The anatomy of a DQG certificate for CsS at 3.7 Å, (5e, 7o)

The bond is stretched from 3.10 to 3.7 Å. H is the Coulomb Hamiltonian of 5 electrons in the 7 natural orbitals of a ²B₂ CASSCF/def2-SVP (core potential on Cs) solution, with 10 inner orbitals (6 a₁, 2 b₁, 2 b₂) kept full. This finite model is defined by its integrals in double precision, and its lower bounds say nothing about the continuum.

Orbitals (C2v labels; main atomic weights; outer means beyond the valence shells):
1 (b₁): S 3pπ
2 (a₁): σ on S; S 3p 60%, S 3s 35%
3 (b₂): S 3pπ
4 (a₁): outer σ
5 (b₁): outer S dπ
6 (a₁): outer S d
7 (b₂): outer S dπ

The determinant Φ with occupations |2210000⟩ and unpaired spins up lies at −417.2634 hartree. E is H's lowest doublet eigenvalue, in millihartree (mEh) from there, and −E will be called the correlation energy. Which spin and symmetry blocks of the D, Q and G conditions carry the lower bound, and which squares hold its slack?

Energy bounds are rounded outwards (lower ones down, upper ones up). The gaps and percentages that follow come from the printed numbers, except the channels' shares in Φ and Ψ, which are rounded to add up to 100%.

⟨H⟩ is linear in the one- and two-electron density matrices (the moments), so its minimum under conditions that every state obeys is a lower bound, here certified in interval arithmetic. The minimizing moments are called the optimum. With annihilators a, occupations n = a†a and their total N, ⟨B†B⟩ ≥ 0 for any linear combination B of monomials aa (D), a†a† (Q) or a†a (G). For aaa (T1) or a†aa (T2), the three-electron terms cancel in ⟨B†B + BB†⟩ ≥ 0. T2′ is ⟨B†B + CC†⟩ ≥ 0, where C is of type a†aa and B adds single annihilators to it. The moments are averaged over the doublet (Φ's and Ψ's below, too), and obey the sum rules ⟨S²⟩ = 3/4 and ⟨X(N − 5)⟩ = 0 for X = 1 or a†a. So the 5 electrons form 4 singlet and 6 triplet pairs, and the 9 holes 12 and 24. The singlet operators are P(p,q) = (a_p↑a_q↓ + a_q↑a_p↓)/√2, P(p,p) = a_p↑a_p↓ and C(p,q) = (a†_p↑a_q↑ + a†_p↓a_q↓)/√2, and the triplets are represented by R(p,q) = a_p↑a_q↑ and M(p,q) = a†_p↑a_q↓. Each condition thus splits into a singlet and a triplet channel, which are matrices with a row for each operator.

Full CI (124 ²B₂ functions) gives a state Ψ with the leading weights |2210000⟩ 0.980, |2012000⟩ 0.0037, |1111100⟩ 0.0032, |0210020⟩ 0.0022, |1110110⟩ 0.0017, |0210200⟩ 0.0015 and occupations 1.986, 1.978, 0.998, 0.013, 0.011, 0.008, 0.006. Another doublet lies only about 9.2 mEh higher, so an optimum may resemble a mixture of states more than Ψ. Ψ proves E ≤ −39.035 and is numerically exact, so a lower bound's gap to that is its own slack. DQG gives E ≥ −49.45 in 0.06 s, a gap of 10.415 mEh, or 27% of the correlation energy.

The multipliers found write H − L = Σ w B†B, with L the bound and w ≥ 0 in mEh, up to the sum rules and the spin average. So in Φ the squares add up to −L = 49.45 mEh. These are the largest, with the leading terms of each normalized B (all such details are uncertified).
block | terms of B that annihilate Φ | its other terms | w | ⟨B†B⟩ in Φ | product
G singlet A₁ | 0.64 C(2,4) − 0.56 C(1,5) − 0.44 C(3,7) + … | −0.14 C(2,2) + 0.10 C(3,3) + 0.09 C(1,1) − 0.08 C(7,3) + 0.08 C(4,2) + … | 1035 | 0.017 | 17.6
G singlet B₁ | 0.69 C(2,5) − 0.66 C(1,6) + 0.15 C(2,1) + … | −0.07 C(6,1) + 0.06 C(5,2) + 0.01 C(4,1) | 792 | 0.0085 | 6.73
G singlet B₂ | 0.73 C(2,7) − 0.39 C(4,7) + 0.30 C(3,6) + … | 0.07 C(3,2) + 0.06 C(6,3) + 0.04 C(7,2) + 0.02 C(4,3) | 862 | 0.0056 | 4.83
D singlet A₁ | 0.59 P(7,7) + 0.54 P(6,6) + 0.31 P(3,7) + … | 0.07 P(2,2) + 0.06 P(1,1) | 558 | 0.0082 | 4.58
That is 68% of the sum.

In Ψ they add up to the gap, and the bound would be exact if every B annihilated Ψ. These are the largest there.
block | terms of B that annihilate Φ | its other terms | w | ⟨B†B⟩ in Ψ | product
G triplet A₁ | 0.59 M(2,6) − 0.44 M(7,7) − 0.36 M(3,7) + … | −0.05 M(3,3) + 0.02 M(5,1) − 0.02 M(4,2) | 955 | 0.0011 | 1.05
G singlet B₂ | 0.73 C(2,7) − 0.39 C(4,7) + 0.30 C(3,6) + … | 0.07 C(3,2) + 0.06 C(6,3) + 0.04 C(7,2) + 0.02 C(4,3) | 862 | 0.0012 | 1.03
G triplet A₁ | 0.75 M(6,6) − 0.59 M(2,2) − 0.16 M(3,7) + … | −0.01 M(4,2) + … | 460 | 0.0019 | 0.874
G singlet A₁ | 0.64 C(2,4) − 0.56 C(1,5) − 0.44 C(3,7) + … | −0.14 C(2,2) + 0.10 C(3,3) + 0.09 C(1,1) − 0.08 C(7,3) + 0.08 C(4,2) + … | 1035 | 0.00063 | 0.652
That is 35% of the sum.

Each channel's share of those two sums, over all its squares before rounding, and the bound without it:
channel | rows | in Φ | in Ψ | E ≥ without it | factor on the gap
D singlet | 28 | 19% | 15% | −58.94 | ×1.91
D triplet | 21 | 1% | 27% | −61.0 | ×2.11
Q singlet | 28 | 6% | 4% | −62.9 | ×2.29
Q triplet | 21 | < 1% | < 1% | −49.45 | ×1.00
G singlet | 49 | 59% | 25% | −130.8 | ×8.81
G triplet | 49 | 15% | 29% | −55.67 | ×1.60

Without the G singlet, the optimum violates G, for example on orbitals 1 [S 3pπ], 2 [σ on S], 4 [outer σ] and 5 [outer S dπ]. Take B₁ = a†₅↑a₁↑, B₂ = a†₅↓a₁↓ and B₃ = a†₂↑a₄↑.
rounded mean of | Ψ | optimum
B₁†B₁ = n₁↑(1−n₅↑) = n₁↑ − n₁↑n₅↑ | 0.992 | 0.845
B₂†B₂ = n₁↓(1−n₅↓) = n₁↓ − n₁↓n₅↓ | 0.992 | 0.845
B₃†B₃ = (1−n₂↑)n₄↑ = n₄↑ − n₂↑n₄↑ | 0.006 | 0.020
B₁†B₂ = a†₁↑a₅↑a†₅↓a₁↓ = −a†₁↑a†₅↓a₅↑a₁↓ | 0.002 | 0.001
B₁†B₃ = a†₁↑a₅↑a†₂↑a₄↑ = −a†₁↑a†₂↑a₅↑a₄↑ | 0.023 | 0.123
B₂†B₃ = a†₁↓a₅↓a†₂↑a₄↑ = −a†₁↓a†₂↑a₅↓a₄↑ | 0.032 | 0.120
For B = B₁ + B₂ − 5B₃, the last column gives ⟨B†B⟩ = 0.845 + 0.845 + 25×0.020 + 2×0.001 − 10×0.123 − 10×0.120 = −0.238, against 1.588 in Ψ.

Without the Q singlet, the optimum violates Q, for example on orbitals 1, 3 [S 3pπ]. Take B₁ = a†₃↑a†₃↓ and B₂ = a†₁↑a†₁↓.
rounded mean of | Ψ | optimum
B₁†B₁ = (1−n₃↑)(1−n₃↓) = 1 − n₃↑ − n₃↓ + n₃↑n₃↓ | 0.003 | −0.032
B₂†B₂ = (1−n₁↑)(1−n₁↓) = 1 − n₁↑ − n₁↓ + n₁↑n₁↓ | 0.004 | −0.033
B₁†B₂ = a₃↓a₃↑a†₁↑a†₁↓ = a†₁↑a†₁↓a₃↓a₃↑ | 0.000 | −0.209
The last column's −0.033 for B₂ is already impossible, and the cross term makes it worse. For B = B₁ + B₂, ⟨B†B⟩ = −0.032 − 0.033 − 2×0.209 = −0.483, against 0.007 in Ψ.

Without the D triplet, the optimum violates D, for example on orbitals 3 [S 3pπ] and 7 [outer S dπ]. For B = a₇↑a₃↑, B†B = n₃↑n₇↑ has the mean 0.001 in Ψ, but −0.006 in that optimum.

Without the D singlet, the optimum violates D, for example on orbitals 3 [S 3pπ] and 7 [outer S dπ]. Take B₁ = a₃↓a₃↑ and B₂ = a₇↓a₇↑.
rounded mean of | Ψ | optimum
B₁†B₁ = n₃↑n₃↓ | 0.001 | 0.093
B₂†B₂ = n₇↑n₇↓ | 0.001 | −0.002
B₁†B₂ = a†₃↑a†₃↓a₇↓a₇↑ | 0.000 | −0.040
The last column's −0.002 for B₂ is already impossible, and the cross term makes it worse. For B = B₁ + 2B₂, ⟨B†B⟩ = 0.093 − 4×0.002 − 4×0.040 = −0.075, against 0.005 in Ψ.

Without the G triplet, the optimum violates G, for example on orbital 2 [σ on S]. For B = a†₂↑a₂↓, B†B = (1−n₂↑)n₂↓ = n₂↓ − n₂↑n₂↓ has the mean 0.004 in Ψ, but −0.010 in that optimum.

Dropping a single symmetry block of G gives these lower bounds, and factors on the gap.
symmetry | rows | singlet | triplet
A₁ | 17 | −110.3 (×6.84) | −53.86 (×1.42)
A₂ | 8 | −49.47 (×1.00) | −49.45 (×1.00)
B₁ | 12 | −62.4 (×2.24) | −50.25 (×1.08)
B₂ | 12 | −56.14 (×1.64) | −49.78 (×1.03)

Adding three-index channels to DQG, one at a time:
added | rows | E ≥ | gap closed | seconds
T1 doublet | 112 | −46.86 | 25% | 0.2
T1 quartet | 35 | −49.45 | 0% | 0.09
T2′ doublet | 350 | −39.322 | 97% | 0.7
T2′ quartet | 147 | −44.39 | 49% | 0.2
all four | 644 | −39.282 | 98% | 0.9